Bounds on the magnetization curve of the spin-3/2 Heisenberg antiferromagnet on the dice lattice

Spins 3/2 sit on the infinite dice lattice (the dual of the tiling 3.6.3.6). Its 2D cell has three sites (A, B1, B2), and B1(1,0) is B1 shifted by (1,0) cells. Each cell's six bonds are equivalent, with J = 1: A–B1, A–B1(1,0), A–B1(0,1), A–B2, A–B2(−1,0), A–B2(0,−1).
H = Σ J Sᵢ·Sⱼ − h Σ Sᶻᵢ counts each bond once, with ħ = 1. Bound the ground-state energy per site e at every h ≥ 0, and the field h* at which all spins become polarized.

Decimal bounds and ranges are rounded outwards (lower ends down, upper ends up). Gaps come from the rounded bounds.

Let c be the mean of ⟨S·S⟩ over the bonds, and m that of ⟨Sᶻ⟩, which by site letter is m = (1/3)m(A) + (2/3)m(B). Then e = 2c − hm. A piece with total spin T has Tᶻ ≤ T, so any rising line under its levels, plotted against T, is an operator inequality in Tᶻ. Averaged over the piece's symmetry copies, it holds for these means in any state. S₁, S₂, … are a piece's spins as listed, and a sum of spins shares its letter with its quantum number.

The bond A–B1 has levels −15/4, −11/4, −3/4, 9/4 at T = 0, 1, 2, 3, so c ≥ max[−15/4, m(A) + m(B) − 15/4, 2m(A) + 2m(B) − 19/4, 3m(A) + 3m(B) − 27/4].
(a) On the six-arm star {A, B1, B2, B1(1,0), B1(0,1), B2(−1,0), B2(0,−1)}, K = S₂+…+S₇ and T = S₁+K give S₁·K = (1/2)T(T+1) − (1/2)K(K+1) − 15/8. Its lowest level for each T is −9/2, −6, −15/2, −9, −21/2, −12, −27/2, −15, −13/2, 3, 27/2 at T = 1/2, 3/2, 5/2, 7/2, 9/2, 11/2, 13/2, 15/2, 17/2, 19/2, 21/2, and Tᶻ averages to m(A) + 6m(B). So
  6c ≥ max[−15, (17/2)m(A) + 51m(B) − 315/4, (19/2)m(A) + 57m(B) − 349/4, (21/2)m(A) + 63m(B) − 387/4].
(b) On the square {A, A(1,0), B2, B1(1,0)} (opposite corners first), K = S₁+S₂, L = S₃+S₄ and T = K+L give K·L = (1/2)T(T+1) − (1/2)L(L+1) − (1/2)K(K+1). Its lowest level for each T is −12, −11, −9, −6, −2, 3, 9 at T = 0, 1, 2, 3, 4, 5, 6, and Tᶻ averages to 2m(A) + 2m(B). So
  4c ≥ max[−12, 2m(A) + 2m(B) − 12, 4m(A) + 4m(B) − 13, 6m(A) + 6m(B) − 15, 8m(A) + 8m(B) − 18, 10m(A) + 10m(B) − 22, 12m(A) + 12m(B) − 27].

Minimizing e under these, with c ≤ 9/4, |m(A)| ≤ 3/2 and |m(B)| ≤ 3/2, gives a broken line:
h | optimal c | optimal m(A), m(B) | e ≥
0 to 51/8 | −5/2 | −3/5, 27/20 | −5 − (7/10)h
51/8 to 765/86 | −9/4 | −57/170, 227/170 | −9/2 − (397/510)h
765/86 to 255/23 | −3/2 | 27/170, 114/85 | −3 − (161/170)h
255/23 to 57/5 | −13/12 | 7/20, 163/120 | −13/6 − (46/45)h
57/5 to 1425/106 | −1/2 | 119/190, 261/190 | −1 − (641/570)h
1425/106 to 525/38 | 1/2 | 49/50, 71/50 | 1 − (191/150)h
525/38 to 63/4 | 3/4 | 15/14, 10/7 | 3/2 − (55/42)h
above 63/4 | 9/4 | 3/2, 3/2 | 9/2 − (3/2)h
As e is concave in h, and its slope is at least −3/2, only the corners need proof, each by a positive combination of the inequalities. For example:
  h = 0: e = 2c ≥ −5
  h = 57/5: e = (1/25)(12c − 19m(A) − 114m(B)) + (38/25)(c − 2m(A) − 2m(B)) ≥ −349/50 − 171/25 = −691/50
  h = 63/4: e = (7/5)(c − 3m(A) − 3m(B)) + (3/20)(4c − 7m(A) − 42m(B)) ≥ −189/20 − 387/40 = −153/8

Trial states give upper bounds. In the cone state the spins have azimuth 0° at A, 180° at B1, 180° at B2 in every cell, and one polar angle θ. So e ≤ −(9/2) sin²θ + (9/2) cos²θ − (3/2)h cos θ, which is least at cos θ = (1/12)h, up to 1.
State 1 has A down and the rest up: c = −9/4 and m = 1/2, so e ≤ −9/2 − (1/2)h.
State 2 has all spins up: c = 9/4 and m = 3/2, so e ≤ 9/2 − (3/2)h.

The pieces are added one at a time below. Gaps are relative to 4.500, the size of the trial energy at h = 0. The last column is what the inequalities allow once e is at most the trial energy, before that is rounded.
h | e ≥ from bonds | with (a) | with (b) | e ≤ | gap | m over its saturated value
0 | −7.500 | −5.000 | −5.000 | −4.500 (state 1) | 11% | ≤ 0.52
2.5 | −8.750 | −7.000 | −6.750 | −5.750 (state 1) | 22% | 0.20 to 0.60
5 | −10.000 | −9.000 | −8.500 | −7.000 (state 1) | 33% | 0.26 to 0.72
7.5 | −11.750 | −11.000 | −10.339 | −8.250 (state 1) | 46% | 0.28 to 0.88
10 | −13.834 | −13.000 | −12.471 | −10.750 (cone) | 38% | 0.38 to 0.98
12.5 | −16.084 | −15.426 | −15.058 | −14.250 (state 2) | 18% | 0.52 to 1.00
15 | −19.000 | −18.211 | −18.143 | −18.000 (state 2) | 3.2% | 0.80 to 1.00

Above h = 63/4 the lower bound equals the polarized state's energy, so h* ≤ 63/4. The cone is lower than that state up to h = 12. Small tilts εu, with u = 2, −1, −1 on A, B1, B2, do better. As Σ(uᵢ − uⱼ)² is 54, they change a cell's energy by ε²/2 times hΣSᵢuᵢ² − ΣJSᵢSⱼ(uᵢ − uⱼ)² = 9h − 243/2, which is negative for h < 27/2. So 13.500 ≤ h* ≤ 15.750.